One electron in H₄³⁺, with neighbouring nuclei 1.65 bohr apart

Nuclei of charges 1, 1, 1 and 1 are fixed in order round a rectangle whose first side is 1.65 bohr and whose second is 4/3 as long. In atomic units and in the continuum, an electron has h = −∇²/2 − Σ Zₖ/rₖ. Bound its lowest level E.

Final and intermediate bounds are rounded outwards (lower ones down, upper ones up), with their coefficients and those of P rounded in the safe direction and distances between nuclei down. Gaps come from the printed bounds.

1. The united atom. With kinetic shares 1/4, 1/4, 1/4, 1/4, h is an average of atoms of charge 4, so E ≥ −4²/2 = −8.

2. One function on each nucleus. With K = (κ² − ∇²)/2, each 1/rₖ is K/κ on e^(−κrₖ) and at most K/(2κ) on its K-orthogonal complement (Coulomb Sturmians). In K's inner product their normalized overlap is S = (1 + κd)e^(−κd) at distance d. So h's nth level is at least −κ²/2 if Σ Zₖ + λₙ ≤ 2κ, where λₙ is the nth largest eigenvalue of SₖₗZₗ.
At κ = 2.56, S is at most 0.0765 (d = 1.65), 0.0238 (d = 2.2) and 0.0071 (d = 2.75), and λ₁ is at most the largest row sum:
nuclei 1, 2, 3 and 4: 1 + 0.0765 + 0.0238 + 0.0071 ≤ 1.108
As 4 + 1.108 ≤ 2·2.56, E ≥ −2.56²/2 ≥ −3.277.

3. Sharing between pairs of nuclei. Take a charge 1 from each end of 1–3, 2–4, and share the kinetic energy in proportion to charge. That makes h an average of diatomics h′ with charges 2 and 2. Let R be a diatomic's length, and r₁ and r₂ the distances to its ends. Put ξ = (r₁ + r₂)/R, η = (r₂ − r₁)/R, x = η² and ψ = (ξ + c)^σ·e^(−pξ)P(x), with σ = 4R/(2p) − 1. Then h′ψ/ψ + 2p²/R² = (GP/P − f)/(2r₁r₂), where y = 1/(ξ + c),
f = σ[2pc + σ + 1 − 2(p(c² − 1) + cσ)y + (σ − 1)(c² − 1)y²] and GP = (1 − x)(p²P − 2P′ − 4xP″) + 4xP′.
By Barta's inequality, P > 0 and GP ≥ P·max f prove that h′ is at least −2p²/R². P comes from the power series, and a polynomial is nonnegative on [0, 1] if its coefficients' running sums are.
R = 2.75, p = 3.28: σ = 11/6.56 − 1 ≈ 0.67683, and c = 0.9 gives f ≤ 5.131 + 0.020y + 0.042y² ≤ 5.154 for 0 < y ≤ 1/1.9. P = 1 + 2.8x + 1.8x² + 0.5x³ has GP − 5.154P = 0.0044 + 0.13392x + 0.9644x² + 4.43708x³ − 5.3792x⁴, with running sums 0.0044, 0.13832, 1.10272, 5.5398, 0.1606. So h′ ≥ −2·3.28²/2.75² ≥ −2.846.
Hence E ≥ −2.846.

4. A trial state. Put (3 + 3s + s²)e^(−s) at the centre of charge, with s = 1.9r. Its kinetic energy is (3/22)·1.9², and its potential is 1.9·v(s), with v = 1/s − (1/s + 148/99 + 98s/99 + 4s²/11 + 2s³/27 + 2s⁴/297)e^(−2s).
Charge 4 at distance 1.375: s = 2.6125 and v ≥ 0.33661.
So E ≤ (3/22)·1.9² − 1.9·(4·0.33661) ≤ −2.065.

Result: −2.846 ≤ E ≤ −2.065. Relative to the trial state's total binding, 2.065, the gaps are 287% (united atom), 58.7% (Sturmians) and 37.8% (pairs of nuclei). A Gaussian basis gives −2.205 (uncertified), 0.641 above the lower bound and 0.14 below the upper. The nuclei repel by 2/1.65 + 2/2.2 + 2/2.75 ≥ 2.848, so the total is at least 0.002, above the −1/2 of separated nuclei.

Second case. Nuclei of charges 1, 1, 1 and 1 are fixed in order round a rectangle whose first side is 2 bohr and whose second is 4/3 as long.

1. The united atom. As in the last case.

2. One function on each nucleus.
At κ = 2.53, S is at most 0.0385 (d = 2), 0.0092 (d = 2·4/3) and 0.0021 (d = 2·5/3), and λ₁ is at most the largest row sum:
nuclei 1, 2, 3 and 4: 1 + 0.0385 + 0.0092 + 0.0021 ≤ 1.050
As 4 + 1.050 ≤ 2·2.53, E ≥ −2.53²/2 ≥ −3.201.

3. Sharing between pairs of nuclei. Take a charge 1 from each end of 1–3, 2–4, and share the kinetic energy in proportion to charge. That makes h an average of diatomics h′ with charges 2 and 2. Rounding a length down only lowers the lowest level of h′ (Lieb and Simon).
R = 3.33, p = 3.83: σ = 13.32/7.66 − 1 ≈ 0.73890, and c = 0.9 gives f ≤ 6.379 + 0.093y + 0.037y² ≤ 6.439 for 0 < y ≤ 1/1.9. P = 1 + 4.11x + 3.65x² + 1.42x³ + 0.32x⁴ has GP − 6.439P = 0.0099 + 0.015989x + 0.149956x² − 0.135027x³ + 4.84373x⁴ − 4.694048x⁵, with running sums 0.0099, 0.025889, 0.175845, 0.040818, 4.884548, 0.1905. So h′ ≥ −2·3.83²/3.33² ≥ −2.646.
Hence E ≥ −2.646.

4. A trial state. Put (3 + 3s + s²)e^(−s) at the centre of charge, with s = 1.65r. Its kinetic energy is (3/22)·1.65², and its potential is 1.65·v(s), with v = 1/s − (1/s + 148/99 + 98s/99 + 4s²/11 + 2s³/27 + 2s⁴/297)e^(−2s).
Charge 4 at distance 2·5/6: s = 2.75 and v ≥ 0.32580.
So E ≤ (3/22)·1.65² − 1.65·(4·0.32580) ≤ −1.779.

Result: −2.646 ≤ E ≤ −1.779. Relative to the trial state's total binding, 1.779, the gaps are 350% (united atom), 79.9% (Sturmians) and 48.7% (pairs of nuclei). A Gaussian basis gives −1.922 (uncertified). The nuclei repel by 2/2 + 2/(2·4/3) + 2/(2·5/3) = 2.35, so the total is at least −0.296, above the −1/2 of separated nuclei.

Third case. Nuclei of charges 1, 1, 1 and 1 are fixed in order round a rectangle whose first side is 3 bohr and whose second is 4/3 as long.

1. The united atom. As in the last case.

2. One function on each nucleus.
At κ = 2.51, S is at most 0.0046 (d = 3), 0.0005 (d = 4) and 0.0001 (d = 5), and λ₁ is at most the largest row sum:
nuclei 1, 2, 3 and 4: 1 + 0.0046 + 0.0005 + 0.0001 ≤ 1.006
As 4 + 1.006 ≤ 2·2.51, E ≥ −2.51²/2 ≥ −3.151.

3. A ball around each nucleus. For any vector field F, −∇² ≥ div F − F². Take F outward, of size Z(1 − x²) with x = r/a, in disjoint balls of radius a, and zero outside. In a ball that leaves the potential −W, with W ≤ Z²(1 − x²)²/2 + 2Zx/a + Σ Zₖ/(dₖ − ax), summed over the other nuclei at distances dₖ. That sum is convex, so it lies below its chord. The resulting quartic is convex for x ≥ 0.6, and below that x² − x⁴/2 ≥ 0.82x². Outside the balls the attraction is harmonic, so it peaks on a surface, where it's below W. Hence E ≥ −max W.
Nuclei 1, 2, 3 and 4, a = 1.5: the chord runs from 1/3 + 1/4 + 1/5 ≤ 0.7834 to 1/1.5 + 1/2.5 + 1/3.5 ≤ 1.353, so
W ≤ 1.2834 + 1.903x − x² + x⁴/2 ≤ max(1.2834 + 0.6·1.903 − 0.36·0.82, 2.6864) ≤ 2.687.
So E ≥ −2.687.

4. A trial state. Put e^(−s) at nucleus 1, with s = r. Its kinetic energy is (1/2)·1², and its potential is 1·v(s), with v = 1/s − (1/s + 1)e^(−2s).
Charge 1 at the centre: v = 1.
Charge 1 at distance 3: s = 3 and v ≥ 0.33002.
Charge 1 at distance 4: s = 4 and v ≥ 0.24958.
Charge 1 at distance 5: s = 5 and v ≥ 0.19994.
So E ≤ (1/2)·1² − (1 + 0.33002 + 0.24958 + 0.19994) ≤ −1.279.

Result: −2.687 ≤ E ≤ −1.279. Relative to the trial state's total binding, 1.279, the gaps are 525% (united atom), 146% (Sturmians) and 110% (balls). A Gaussian basis gives −1.429 (uncertified). The nuclei repel by 2/3 + 2/4 + 2/5 ≥ 1.566, so the total is at least −1.121, which doesn't exclude binding below −1/2.